Weighted clusters for the spin-1/2 Heisenberg model in a field on the pendant-spin dice lattice, J = (1, 1, 1), h = 1.5

Spins 1/2 sit on the infinite dice lattice with one extra site hanging from every site. Its 2D cell has six sites (A, B1, B2, C1, C2, D), and B1(1,0) is B1 shifted by (1,0) cells. Each cell's nine bonds form three symmetry classes:
class 1, J₁ = 1: A–B1, A–B1(1,0), A–B1(0,1), A–B2, A–B2(−1,0), A–B2(0,−1) (making a connected net)
class 2, J₂ = 1: B1–C2, B2–C1 (to the pendant sites, making dimers)
class 3, J₃ = 1: A–D (to the pendant sites, making dimers)
H = Σ J Sᵢ·Sⱼ − h Σ Sᶻᵢ counts each bond once, with h = 1.5 and ħ = 1. Bound the ground-state energy per site, e.

Bounds are rounded outwards (lower ones down, upper ones up), and the levels in the term-by-term sum down; a tiny safety margin can shift even round values. Unless stated otherwise, gaps and percentages come from the printed numbers.

Let c₁, c₂, c₃ be the means of ⟨S·S⟩ over each class and m(A), m(B), m(C), m(D) those of ⟨Sᶻ⟩ over each letter's sites. Then e = c₁ + (1/3)c₂ + (1/6)c₃ − 0.25 m(A) − 0.5 m(B) − 0.5 m(C) − 0.25 m(D). Let each bond take the field (3/14)|J| from an A site, 0.375 |J| from a B site, 1.5 |J| from a C site and 1.5 |J| from a D site. One bond splits by its total Sᶻ, with levels −0.25 ± √(0.5² + (9/112)²), −5/112, 61/112 in class 1; −0.25 ± √(0.5² + 0.5625²), −0.6875, 1.1875 in class 2; −0.25 ± √(65/98), −17/28, 31/28 in class 3. Term by term, e ≥ −0.7565 − (1/3) × 1.0026 − (1/6) × 1.0645 > −1.2682.

Any state bounds e from above. These repeat a unit along the given cell vectors, perhaps with commuting or disjoint gates on top, so that interval arithmetic can evaluate them on the infinite lattice.
optimized unit | repeated by | e ≤
six unentangled spins | (1,0) (0,1) | −0.7095
six spins with 9 commuting gates exp(−iθSᶻSᶻ), one a bond, in local axes | (1,0) (0,1) | −0.7797
one 16-site and one 2-site cluster | (1,1) (1,−2) | −0.7602
one 16-site and one 8-site cluster joined by three 4-site gates | (2,0) (0,2) | −0.7825

For Anderson's cluster bound, spread one cell's total couplings, 6 for c₁, 2 for c₂, 1 for c₃, −1.5 for m(A), −3 for m(B), −3 for m(C) and −1.5 for m(D), over the matching terms in a cluster, to make an operator W. Averaged over its symmetry copies, ⟨W⟩ = 6e in the ground state, so e ≥ λ/6 for its lowest eigenvalue λ. The weights can be tuned, and other terms added with weights that cancel over equivalent places, since neither changes that average. These are six of 36 clusters tried with tuned weights, each the best trade-off of bound and simplicity in its size range, except V, picked as a weaker contrast:
I, a class-1 bond with four of its nine neighbours: A, B1, C2, D, A(−1,0), A(0,−1)
II, a class-1 bond with six of its nine neighbours: A, B1, C2, D, B2(−1,0), B2(0,−1), B1(1,0), B1(0,1)
III, A with its seven neighbours and one further site: A, B1, B2(−1,0), B2(0,−1), B2, B1(1,0), B1(0,1), D, C2
IV, A with its seven neighbours and three further sites: A, B1, B2(−1,0), B2(0,−1), B2, B1(1,0), B1(0,1), D, C2, A(−1,0), A(0,−1)
V, a class-1 hexagon with six of its 19 neighbours: A, B1, A(−1,0), B1(−1,1), A(−1,1), B1(0,1), C2, C2(0,1), C2(−1,1), D, D(−1,0), D(−1,1)
VI, a class-1 bond with its nine neighbours and three further sites: A, B1, C2, D, B2, B2(−1,0), B2(0,−1), A(−1,0), A(0,−1), C1, B1(1,0), B1(0,1), A(1,0), A(0,1)

The table has certified lower bounds on e, with the number of free weights in brackets. The gap is from a row's best bound to the best trial state's energy, relative to that energy's magnitude, 0.7825.
cluster | sites | bonds by class | equal weights | tuned weights | added pair terms | added three-site terms | gap | seconds
I | 6 | 3+1+1 | −0.8632 | −0.8536 (2) | −0.8505 (8) | −0.8503 (21) | 8.7% | 0.4
II | 8 | 5+1+1 | −0.9068 | −0.8378 (4) | −0.8378 (18) | −0.8378 (65) | 7.1% | 0.7
III | 9 | 6+1+1 | −0.9107 | −0.8208 (6) | −0.8208 (30) | −0.8208 (127) | 4.9% | 0.8
IV | 11 | 10+1+1 | −0.9499 | −0.8098 (9) | −0.8082 (45) | not run | 3.3% | 3
V | 12 | 6+3+3 | −0.8880 | none free | none free | none free | 13% | 0.5
VI | 14 | 14+2+1 | −0.8815 | −0.8053 (5) | −0.8007 (27) | not run | 2.3% | 14
On VI, tuned weights close 77% of the gap from −0.8815 and added pair terms 4.6%. The 11 sites of IV beat the 12 of V by 0.0798.

Number the sites of IV from 1 to 11. Each row's terms share its weight evenly.
for | terms | equal weight | mean in a ground state of that W | tuned weight
c₁ | 1–2 | 0.6 | 0.028 | 1.3
c₁ | 1–3, 1–4 | 1.2 | −0.353 | 1.5
c₁ | 1–5 | 0.6 | −0.307 | 0.8
c₁ | 1–6, 1–7 | 1.2 | −0.307 | 1.5
c₁ | 2–10, 2–11 | 1.2 | −0.392 | 0.9
c₁ | 3–10, 4–11 | 1.2 | 0.172 | 0
c₂ | 2–9 | 2 | −0.426 | 2
c₃ | 1–8 | 1 | −0.331 | 1
m(A) | 1 | −0.5 | −0.324 | −1.1
m(A) | 10, 11 | −1 | 0.439 | −0.4
m(B) | 2 | −0.5 | −0.303 | −2.6
m(B) | 3, 4 | −1 | 0.458 | −0.2
m(B) | 5 | −0.5 | 0.478 | −0.1
m(B) | 6, 7 | −1 | 0.478 | −0.1
m(C) | 9 | −3 | 0.429 | −3
m(D) | 8 | −1.5 | 0.471 | −1.5
Equal weights let c₁ be −0.392 on 2–10 but 0.172 on the equivalent 3–10. Tuning gives these two terms the weights 0.45 and 0, and both means become −0.322 in a mixture of the tuned W's lowest states. For total Sᶻ = 3/2, 5/2, 7/2, 9/2, 11/2, W's lowest levels are −4.7916, −4.8591, −4.8600, −4.7535, −2.2500, and no other sector goes below the least of them. With these rounded weights, interval Cholesky factorization proves W ≥ −4.8601, so e ≥ −0.8101. The table's −0.8098 comes from a separate certificate, with the weights tuned to seven decimals.

That optimum still tells apart operators that the lattice makes equivalent. Added terms equalize the sets (a), (b) and (c) in turn, each the best of up to four tried, using six of the 36 further free weights.
set | added terms | mean just before its turn | weight
(a) | SˣSˣ + SʸSʸ on 1–9 | 0.054 | −0.24
(a) | SˣSˣ + SʸSʸ on 9–10, 9–11 | 0.087 | 0.24
(b) | SˣSˣ + SʸSʸ on 2–6, 2–7 | 0.088 | −0.45
(b) | SˣSˣ + SʸSʸ on 3–4 | 0.094 | 0.12
(b) | SˣSˣ + SʸSʸ on 3–5, 4–5 | 0.095 | 0.21
(b) | SˣSˣ + SʸSʸ on 6–7 | 0.095 | 0.12
(c) | SˣSˣ + SʸSʸ on 2–3, 2–4 | 0.090 | −0.45
(c) | SˣSˣ + SʸSʸ on 3–7, 4–6 | 0.095 | 0.24
(c) | SˣSˣ + SʸSʸ on 5–6, 5–7 | 0.095 | 0.21
The 16 earlier weights are now 1.28, 1.46, 0.73, 1.46, 1.07, 0, 2, 1, −1.03, −0.47, −3.01, −0.04, 0.08, −0.03, −3, −1.5. With this rounding, W ≥ −4.8517, so e ≥ −0.8087, a gain of 0.0014. With unrounded weights, the three steps bring 60.4%, 24.5% and 15.1% of the gain. The table's −0.8082 comes from a separate certificate, with all 45 free weights tuned to seven decimals.

The best lower bound is the table's entry for VI with added pair terms, whose certificate isn't printed. So −0.8007 ≤ e ≤ −0.7825, which is 0.0730 to 0.0912 below the unentangled state's −0.7095.
uncertified mean | optimum of cluster VI | best trial state | difference × coefficient in e
c₁ | −0.3169 | −0.3003 | 0.0166
c₂ | 0.1549 | 0.2208 | 0.0220
c₃ | −0.2756 | −0.3349 | −0.0099
m(A) | −0.2772 | −0.3803 | 0.0258
m(B) | 0.3910 | 0.4512 | −0.0301
m(C) | 0.4879 | 0.4993 | −0.0057
m(D) | 0.4772 | 0.4793 | −0.0005
The last column adds up to 0.0182, which is cluster VI's gap.

Retuning cluster IV, without added terms, at other values of h gives these bounds, beside some of its uncertified means:
h | e ≥ | m(A) | m(B) | m(C) | m(D)
0 | −0.5426 | 0.00 | 0.00 | 0.00 | 0.00
0.5 | −0.5729 | 0.04 | −0.02 | 0.21 | 0.31
1 | −0.6567 | −0.06 | 0.15 | 0.33 | 0.45
2 | −0.9753 | −0.25 | 0.39 | 0.49 | 0.48
2.5 | −1.1428 | −0.22 | 0.39 | 0.49 | 0.48
3.5 | −1.4997 | 0.04 | 0.39 | 0.50 | 0.49
Used as a trial state at another h, the original ground state has energy e + (−(1/6)m(A) − (1/3)m(B) − (1/3)m(C) − (1/6)m(D))(h − 1.5), which can't be below that row's bound. Since e ≤ −0.7825, h = 3.5 gives (1/6)m(A) + (1/3)m(B) + (1/3)m(C) + (1/6)m(D) ≤ (−1.4997 + 0.7825)/(−2) ≤ 0.359 and h = 1 gives (1/6)m(A) + (1/3)m(B) + (1/3)m(C) + (1/6)m(D) ≥ (−0.6567 + 0.7825)/0.5 ≥ 0.251.